Barta bounds for the 3pπ level of ClNa²⁷⁺ at R = 0.6

An electron in ℝ³ has H = −½Δ − 17/r_A − 11/r_B in atomic units, with A and B fixed 0.6 apart. With ξ = (r_A+r_B)/0.6 and η = (r_B−r_A)/0.6, 3pπ is ρe^(iφ)f(ξ)g(η), in cylindrical ρ and φ, where f has one node and g has no node. We enclose its energy E without any integral.

Bounds are rounded outwards (lower ones down, upper ones up). Gaps come from the printed bounds.

For E = −(50/9)p², 2r_Ar_B(H−E) acts on fg as the sum of
X = −(ξ²−1)∂² − 4ξ∂ + p²(ξ²−1) − 16.8ξ and Y = −(1−η²)∂² + 4η∂ + p²(1−η²) − 3.6η.
X's second eigenvalue α and Y's lowest β grow with p and cancel at 3pπ, so α + β ≥ 0 at some p proves E ≥ −(50/9)p². Barta's inequality, applied between the nodes, keeps them within the ranges of Xf/f and Yg/g for trial functions with the right numbers of nodes. These ratios have poles unless Xf and Yg vanish at the nodes.

From below, take p = 2.29, t = (ξ−1)/(ξ+1) in [0,1), and f = (ξ+1)^(1.67) e^(−2.29ξ)h(t). Then Xf/f has the term (4.58×3.67 − 16.8)ξ ≥ 0.0086, and the rest is −10.989 − 4.459t − [t(1−t)²h″ + (2 − 7.82t − 3.34t²)h′]/h. Put h = (t−0.235)exp(∫v dt) with v = ℓ + (t−0.235)(−0.01), where ℓ ≈ 0.081 has the least degree that makes Xf vanish at 0.235. That makes the rest
−2.644 − 0.143t − 0.007t² − 0.014t³ + 0.002t⁴ − 0.0001t⁵,
which runs from −2.644 at t = 0 to −2.806 at 1. Adding the ξ term's 0.0086, α ≥ −2.80.
Put g = exp(∫v dη) with v = 1 + 0.81η. Then Yg/g = 5.244 − 3.6η − 5.244η² − (1−η²)(1.81 + 1.62η + 0.656η²) + 4η(1 + 0.81η)
= 3.434 − 1.22η − 0.850η² + 1.62η³ + 0.656η⁴,
whose turning and end values are 2.840 at η = −1, 3.700 at −0.38, 2.831 at 0.59 and 3.640 at 1. So β ≥ 2.83, α + β ≥ 0.03, and E ≥ −(50/9)(2.29)² ≥ −29.14. Here and below, coefficients are shown rounded, but each step and value uses the exact ones.

From above, take p = 2.25, and f = (ξ+1)^(1.73) e^(−2.25ξ)h(t). Then Xf/f has the term (4.5×3.73 − 16.8)ξ ≤ −0.015, and the rest is −11.245 − 4.7229t − [t(1−t)²h″ + (2 − 7.54t − 3.46t²)h′]/h. Put h = (t−0.242)exp(∫v dt) with v = ℓ + (t−0.242)(−0.01), where ℓ ≈ 0.0982 has the least degree that makes Xf vanish at 0.242. That makes the rest
−3.1818 − 0.1190t + 0.0386t² − 0.0189t³ + 0.0022t⁴ − 0.0001t⁵,
which runs from −3.1818 at t = 0 to −3.2789 at 1. Adding the ξ term's −0.015, α ≤ −3.196.
Put g = exp(∫v dη) with v = 1.32 + 0.34η. Then Yg/g = 5.0625 − 3.6η − 5.0625η² − (1−η²)(2.0824 + 0.8976η + 0.1156η²) + 4η(1.32 + 0.34η)
= 2.9801 + 0.7824η − 1.7357η² + 0.8976η³ + 0.1156η⁴,
whose turning and end values are −0.3200 at η = −1, 3.0838 at 0.30, 3.0018 at 0.82 and 3.0400 at 1. So β ≤ 3.084, α + β ≤ −0.112, and E ≤ −(50/9)(2.25)² ≤ −28.12.

At p = 2.29, α's floor −2.80 becomes −6.12 with the node 0.235 at 0.225, −3.66 with the node 0.235 at 0.245 and −2.73 without the coefficient −0.01. At p = 2.29, β's floor 2.83 becomes −0.36 without the coefficient 1 and −0.40 without the coefficient 0.81. A floor can rise here because the certificate's numbers were rounded. Without (ξ+1)^(1.67), Xf/f would fall like −7.64ξ and give no bound.

Tuning p, the nodes and the polynomials in the two exponents, of the listed degrees in t and η, gives these bounds on E. It starts from a fit to the finite-difference results below. The slack is how far the floors lie under α and β at the true p.
degrees | lower | upper | gap/(−E) | slack under α, β | time
1, 0 | −42.7 | −24.8 | 63% | 0.005, 7 | 60 ms
1, 1 | −34.4 | −28.0 | 22% | 0.005, 3 | 70 ms
2, 2 | −28.89 | −28.36 | 1.9% | 0.0003, 0.3 | 90 ms
2, 3 | −28.543 | −28.486 | 0.20% | 0.0003, 0.02 | 80 ms
3, 4 | −28.511 | −28.498 | 0.046% | <10⁻⁶, 0.002 | 0.1 s
4, 6 | −28.50756 | −28.50676 | 0.0028% | <10⁻⁶, 0.0003 | 0.1 s
5, 8 | −28.50717 | −28.50706 | 0.00039% | <10⁻⁶, 4×10⁻⁵ | 0.2 s

Finite differences, uncertified, give E ≈ −28.5071 and α = −β ≈ −3.019, with f vanishing at t ≈ 0.240. At degree 2, the best Yg/g touches its floor at −1.00 (weight 0.09) and 0.58 (weight 0.91), the weights being the Lagrange multipliers of the search for the highest floor. As a distribution these have ⟨η⟩ = 0.44 and ⟨η²⟩ = 0.40, against the true 0.45 and 0.34.